Density inequalities against level counting for Lr

In atomic units and in the continuum, 103 electrons around a fixed charge 103 have H = Σ (pᵢ²/2 − 103/rᵢ) + Σ 1/rᵢⱼ, with 5253 pairs. Bound the lowest energy E.

Final and intermediate bounds are rounded outwards (lower ones down, upper ones up) unless marked ≈, with the constant K rounded down. Gaps come from the printed bounds.

1. No repulsion. The kinetic energy at density ρ is at least K∫ρ^(5/3) (Lieb–Thirring), with K = 2.23 (Frank, Hundertmark, Jex and Nam), and Kρ^(5/3) − Wρ ≥ −cW₊^(5/2) with c = 0.4(0.6/K)^(3/2). Here c ≤ 0.0559. Write 103/r = W + 103/0.43, so that W > 0 only for r < 0.43 and ∫W₊^(5/2) = (5π²/4)·103^(5/2)·√0.43 ≤ 871100. Then E ≥ −0.0559·871100 − 103·103/0.43 ≥ −73370.

2. Screening. By Lieb and Oxford, Σ 1/rᵢⱼ averages at least the Hartree energy D less 1.68∫ρ^(4/3). Since 1.68ρ^(4/3) ≤ 0.05ρ^(5/3) + 0.84²ρ/0.05, that costs 0.84²·103/0.05 ≤ 1454 and leaves K = 2.18, with c ≤ 0.0578. By convexity D ≥ ∫ρu/r − ½∫u′²dr for any u(r) with u(0) = 0.
Take u = 103 − 103(1 − x)² for x = r/0.4 below 1, and u = 103 beyond. Then (103 − u)/r = W, with W = 103(1 − x)²/r inside and W = 0 outside.
½∫u′²dr = (103²·4/3)/0.8 ≤ 17690 and ∫W₊^(5/2) = 4π·(512/693)·103^(5/2)·√0.4 ≤ 632300, so
E ≥ −0.0578·632300 − 17690 − 1454 ≥ −55700.
With u = 103 − 103/(1 + 4r)² the potential left over has rW = 103/(1 + 4r)².
½∫u′²dr = 2·103²·4/5 ≤ 16980 and ∫W₊^(5/2) = (35π²/32)·103^(5/2)/√4 ≤ 581200, so
E ≥ −0.0578·581200 − 16980 − 1454 ≥ −52030.

3. Counting levels instead. Without repulsion the electrons fill the shells −10609/(2n²) as 2, 8, 18, 32, 43, and E ≥ −(10609/2)·(2 + 8/4 + 18/9 + 32/16 + 43/25) ≥ −51560.

4. A trial state. For this bound, take the filling 1s² 2p⁶ 2s² 3d¹⁰ 3s² 3p⁶ 4f¹⁴ 4s² 4p⁶ 4d¹⁰ 5g¹⁸ 5s² 5p⁶ 5d¹⁰ 5f⁷, which needn't be the atom's own. Average over determinants and drop exchange. By Newton's theorem each pair repels by at most ⟨1/r⟩ of its later member, so each subshell sees a point charge Z* and can be hydrogenic. Within a nodeless one there is a further factor 1 − C(4n, 2n)/16ⁿ, at most 5/8 for 1s, 0.73 for 2p, 0.78 for 3d, 0.81 for 4f and 0.83 for 5g. Some combination of hydrogenic 4f and 5f is orthogonal to the 4f already chosen, and serves as 5f with energy at most −Z*²/50; likewise for 2s, 3s, 3p, 4s, 4p, 4d, 5s, 5p and 5d.
1s²: Z* = 103 − 5/16 = 102.6875, energy −2·102.6875²/2 ≤ −10544
2p⁶: Z* = 103 − 2 − 2.5·0.73 = 99.175, energy −6·99.175²/8 ≤ −7376
2s²: Z* = 103 − 8 − 0.5 = 94.5, energy −2·94.5²/8 ≤ −2232
3d¹⁰: Z* = 103 − 10 − 4.5·0.78 = 89.49, energy −10·89.49²/18 ≤ −4449
3s²: Z* = 103 − 20 − 0.5 = 82.5, energy −2·82.5²/18 ≤ −756
3p⁶: Z* = 103 − 22 − 2.5 = 78.5, energy −6·78.5²/18 ≤ −2054
4f¹⁴: Z* = 103 − 28 − 6.5·0.81 = 69.735, energy −14·69.735²/32 ≤ −2127
4s²: Z* = 103 − 42 − 0.5 = 60.5, energy −2·60.5²/32 ≤ −228
4p⁶: Z* = 103 − 44 − 2.5 = 56.5, energy −6·56.5²/32 ≤ −598
4d¹⁰: Z* = 103 − 50 − 4.5 = 48.5, energy −10·48.5²/32 ≤ −735
5g¹⁸: Z* = 103 − 60 − 8.5·0.83 = 35.945, energy −18·35.945²/50 ≤ −465
5s²: Z* = 103 − 78 − 0.5 = 24.5, energy −2·24.5²/50 ≤ −24
5p⁶: Z* = 103 − 80 − 2.5 = 20.5, energy −6·20.5²/50 ≤ −50
5d¹⁰: Z* = 103 − 86 − 4.5 = 12.5, energy −10·12.5²/50 ≤ −31
5f⁷: Z* = 103 − 96 − 3 = 4, energy −7·4²/50 ≤ −2.2
The sum is −31671.2, and rounding up, E ≤ −31670.

Result: −51560 ≤ E ≤ −31670. Relative to the trial state's total binding, 31670, the gaps are 132% (Lieb–Thirring), 75.9% (quadratic screening), 64.3% (algebraic screening) and 62.8% (bare shells). A numerical mean field gives −33560 (uncertified), 18000 above the lower bound and 1890 below the upper. Steps 1 and 3 bound the same operator, and step 1 is 21810 lower. With its radius retuned it scales as 1/K, so the semiclassical K = 2.871 would give −73370·2.23/2.871 ≈ −57000. Screening wins back 21340, which is less than that loss of 21810.